²⁴O in the d5/2–s1/2–d3/2 shell model with a Gaussian force, spin 2

²⁴O is modelled as eight neutrons outside an inert ¹⁶O core, in the finite basis of the orbits 0d5/2, 1s1/2 and 0d3/2 at ε = 0, 0.9 and 5.1 MeV. They interact only through the force v exp(−r₁₂²/(0.8 b)²), for oscillator orbitals of length b, with v = −32 MeV in spin singlets and 0 MeV in triplets. Bound E, the lowest of the 21 levels with spin I = 2.

Bounds are rounded outwards (lower ones down, upper ones up). Gaps come from the printed numbers.

Diagonal elements of the interaction V, in MeV:
d5/2–d5/2, J = 0, 2, 4: −1.87, −0.57, −0.30
d5/2–s1/2, J = 2, 3: −0.83, 0
d5/2–d3/2, J = 1…4: 0, −0.28, 0, −1.19
s1/2–s1/2, J = 0: −1.65
s1/2–d3/2, J = 1, 2: 0, −0.56
d3/2–d3/2, J = 0, 2: −1.25, −0.33
Between J = 0 pairs in d5/2, s1/2, d3/2, V ≈ [−1.87, −0.61, −1.53; −0.61, −1.65, −0.49; −1.53, −0.49, −1.25].

Average over all determinants of (d5/2)⁶ (s1/2)². Pair counts times means of the unrounded V are 15·(−0.493) for d5/2–d5/2, 12·(−0.347) for d5/2–s1/2 and 1·(−1.646) for s1/2–s1/2. With Σε = 1.8, this centroid, taken without regard to spin, is −11.41.

H is the sum over 28 pairs of V + (ε₁ + ε₂)/7, whose lowest eigenvalues are at least −3.035 (J = 0), −1.672 (J = 2), −1.042 (J = 0) and −0.986 (J = 4). So E ≥ 28·(−3.035) ≥ −84.98. By Yang's bound one pair state holds at most 8·6/(2·12) = 2 pairs, so filling the multiplets gives E ≥ 2·(−3.035) + 10·(−1.672) + 2·(−1.042) + 14·(−0.986) ≥ −38.68.

Minimizing ⟨H⟩ over two-body density matrices that obey necessary conditions gives a lower bound. Coupled to good angular momentum, the matrix has 30 entries, with ⟨I²⟩ = 6 (which fixes the spin only on average). D, Q and G require ⟨O†O⟩ ≥ 0 for O = aa, a†a† and a†a, and T1 and T2 require ⟨O†O + OO†⟩ ≥ 0 for a†a†a† and a†a†a, in blocks labelled by the rank of O. Where a row's optimum clearly violates a block not yet imposed, one is named.
conditions | blocks, largest size | E ≥ | gap | violated eigenvalue | time
D | 5, 5 | −54.03 | 1348% | G(1): −7.1 | 10 ms
DQ | 10, 5 | −14.00 | 188% | G(1): −0.65 | 30 ms
DG | 11, 8 | −11.19 | 107% | Q(0): −0.090 | 50 ms
DQG | 16, 8 | −10.68 | 92% | T2(3/2): −0.024 | 50 ms
+T1 | 22, 10 | −10.62 | 90% | T2(1/2): −0.018 | 70 ms
+T2 | 29, 32 | −10.51 | 87% | – | 0.2 s
From above, diagonalization (60 states, 10 ms) gives −7.51. So −10.51 ≤ E ≤ −7.51 MeV, with the lower bound from the +T2 row, whose own certificate isn't printed. Gaps to that upper bound are shares of 3.45 MeV, the depth of V's lowest eigenvalue.

In the trial state, the DQG certificate's squares make up its gap of 3.17 MeV (Q 57%, G 42%, D 1%). Of its 6 G blocks, these matter most. Listed, from unrounded values, are the lowest eigenvalue at the DQ optimum, the MeV lost if the block is dropped, its squares' value in the trial state, and the main transitions in its leading square.
block | eigenvalue | loss | value | transitions
(1) | −0.65 | 1.5 | 1.12 | 80% d3/2→d5/2, 7% d3/2→s1/2, 7% d5/2→d5/2
(2) | −0.55 | 0.17 | 0.21 | 69% d3/2→d5/2, 28% d3/2→s1/2

The orbits' occupations (uncertified), and the number of pairs in the fullest J = 0 state:
optimum | d5/2 | s1/2 | d3/2 | pairs
DQ | 4.62 | 1.38 | 2.00 | 3.93
DQG | 5.65 | 1.98 | 0.37 | 1.03
+T1 | 5.64 | 1.96 | 0.40 | 1.04
+T2 | 5.64 | 1.98 | 0.38 | 1.00
diagonalization | 5.88 | 1.04 | 1.07 | 0.98

The lowest level of each of these spins, with the same H, has these two lower bounds and upper bound:
I | DQG | +T2 | E ≤
0 | −11.86 | −11.85 | −11.84
2 | −10.68 | −10.51 | −7.51
4 | −7.79 | −7.31 | −6.98
6 | −3.21 | −2.18 | −2.17
Above the I = 0 level, I = 2 lies at 1.33 to 4.34, I = 4 lies at 4.53 to 4.87 and I = 6 lies at 9.66 to 9.68 MeV. A mixture of the I = 0 and 6 trial states has the same ⟨I²⟩ as I = 2 and an energy of at most −10.45, so no further positivity condition could lift that spin's bound above that energy.